A particle in a wavy disc with the harmonics 1 and 5

A hard wall follows (ρ cos t, ρ sin t), with ρ = 1 + 0.2 cos t + 0.1 cos 5t. Bound the lowest eigenvalue λ of the continuum −∇² inside.

Bounds, including those on the sums u and v, are rounded outwards (lower ones down, upper ones up). Percentages come from the printed bounds.

The area is 1.025π, so Faber–Krahn gives λ ≥ 5.642. In polar coordinates, these two sums solve −∇²ψ = k²ψ exactly, for k = 2.36 and 2.5:

u = J₀(2.36r) + 0.46 J₁(2.36r) cos θ + 0.01 J₂(2.36r) cos 2θ + 0.14 J₃(2.36r) cos 3θ − 1.4 J₄(2.36r) cos 4θ + 13 J₅(2.36r) cos 5θ − 34 J₆(2.36r) cos 6θ + 110 J₇(2.36r) cos 7θ − 280 J₈(2.36r) cos 8θ
v = J₀(2.5r) + 0.57 J₁(2.5r) cos θ + 0.04 J₂(2.5r) cos 2θ − 0.45 J₄(2.5r) cos 4θ + 7.9 J₅(2.5r) cos 5θ − 20 J₆(2.5r) cos 6θ + 64 J₇(2.5r) cos 7θ − 170 J₈(2.5r) cos 8θ

Along the part of the wall that symmetry doesn't repeat, with each term rounded to three decimals and left out if that gives zero:

t | r | u on the wall | v on the wall
0° | 1.300 | −0.282 + 0.144 + 0.005 + 0.045 − 0.198 + 0.614 − 0.436 + 0.323 − 0.163 = 0.052 | −0.333 + 0.137 + 0.019 − 0.075 + 0.473 − 0.347 + 0.271 − 0.152 = −0.007
15° | 1.219 | −0.216 + 0.170 + 0.004 + 0.028 − 0.081 + 0.121 − 0.055 + 0.050 = 0.021 | −0.276 + 0.177 + 0.017 − 0.031 + 0.094 − 0.047 + 0.047 = −0.019
30° | 1.087 | −0.080 + 0.191 + 0.002 + 0.056 − 0.246 + 0.165 − 0.087 + 0.021 = 0.022 | −0.150 + 0.215 + 0.009 + 0.022 − 0.192 + 0.133 − 0.074 + 0.020 = −0.017
45° | 1.071 | −0.062 + 0.159 − 0.022 + 0.107 − 0.188 + 0.065 − 0.038 = 0.021 | −0.132 + 0.181 + 0.042 − 0.147 + 0.055 − 0.036 = −0.037
60° | 1.150 | −0.149 + 0.101 − 0.002 − 0.036 + 0.068 + 0.182 − 0.226 + 0.073 + 0.032 = 0.043 | −0.215 + 0.109 − 0.010 + 0.026 + 0.142 − 0.181 + 0.062 + 0.030 = −0.037
75° | 1.148 | −0.147 + 0.052 − 0.004 − 0.025 − 0.067 + 0.350 − 0.140 + 0.032 = 0.051 | −0.213 + 0.057 − 0.017 − 0.026 + 0.272 − 0.119 + 0.030 = −0.016
90° | 1.000 | 0.023 − 0.004 − 0.085 + 0.104 − 0.022 = 0.016 | −0.048 − 0.018 − 0.033 + 0.084 − 0.021 = −0.036
105° | 0.852 | 0.218 − 0.069 − 0.003 + 0.013 − 0.024 − 0.090 + 0.019 + 0.003 = 0.067 | 0.150 − 0.083 − 0.013 − 0.010 − 0.072 + 0.016 + 0.003 = −0.009
120° | 0.850 | 0.220 − 0.133 − 0.002 + 0.018 + 0.024 − 0.046 − 0.042 − 0.010 + 0.003 = 0.032 | 0.152 − 0.161 − 0.008 + 0.009 − 0.037 − 0.034 − 0.008 + 0.003 = −0.084
135° | 0.929 | 0.114 − 0.181 + 0.016 + 0.066 + 0.099 − 0.025 − 0.013 = 0.076 | 0.043 − 0.216 + 0.026 + 0.078 − 0.022 − 0.012 = −0.103
150° | 0.913 | 0.135 − 0.224 + 0.002 + 0.031 + 0.112 + 0.063 + 0.028 + 0.006 = 0.153 | 0.064 − 0.268 + 0.008 + 0.012 + 0.089 + 0.051 + 0.024 + 0.005 = −0.015
165° | 0.781 | 0.315 − 0.259 + 0.003 − 0.010 − 0.018 − 0.016 + 0.003 + 0.002 = 0.020 | 0.251 − 0.319 + 0.012 − 0.007 − 0.013 + 0.002 + 0.002 = −0.072
180° | 0.700 | 0.426 − 0.264 + 0.003 − 0.011 − 0.024 − 0.037 − 0.014 − 0.005 − 0.001 = 0.073 | 0.369 − 0.331 + 0.012 − 0.009 − 0.030 − 0.011 − 0.005 − 0.001 = −0.006

A fine grid with a bound on the second derivative proves u ≥ 0.0088 and v ≤ −0.0054 on the whole wall. As v(0) = 1, a nodal domain of v lies inside, so λ ≤ 2.5² = 6.25. If u were negative somewhere inside, that nodal domain would have the level 2.36², and so by Faber–Krahn an area of at least 1.038π. The area 1.025π is too small. So u is positive, and by Barta λ ≥ 2.36² = 5.5696, which falls short of the first bound. Linear programs for the coefficients, which must leave a margin for the gaps in the grid, give:

highest order | lower | upper | gap/upper | time
0 | 3.4 | 11.9 | 71% | 0.2 s
1 | 4.64 | 7.02 | 34% | 0.3 s
2 | 4.70 | 6.98 | 33% | 0.3 s
4 | 4.83 | 6.71 | 28% | 0.4 s
7 | 5.65 | 6.23 | 9.3% | 0.7 s
11 | 5.79 | 6.09 | 4.9% | 1.0 s
17 | 5.86 | 6.02 | 2.7% | 1.5 s

The best lower bound, 5.86, beats Faber–Krahn by 3.9%.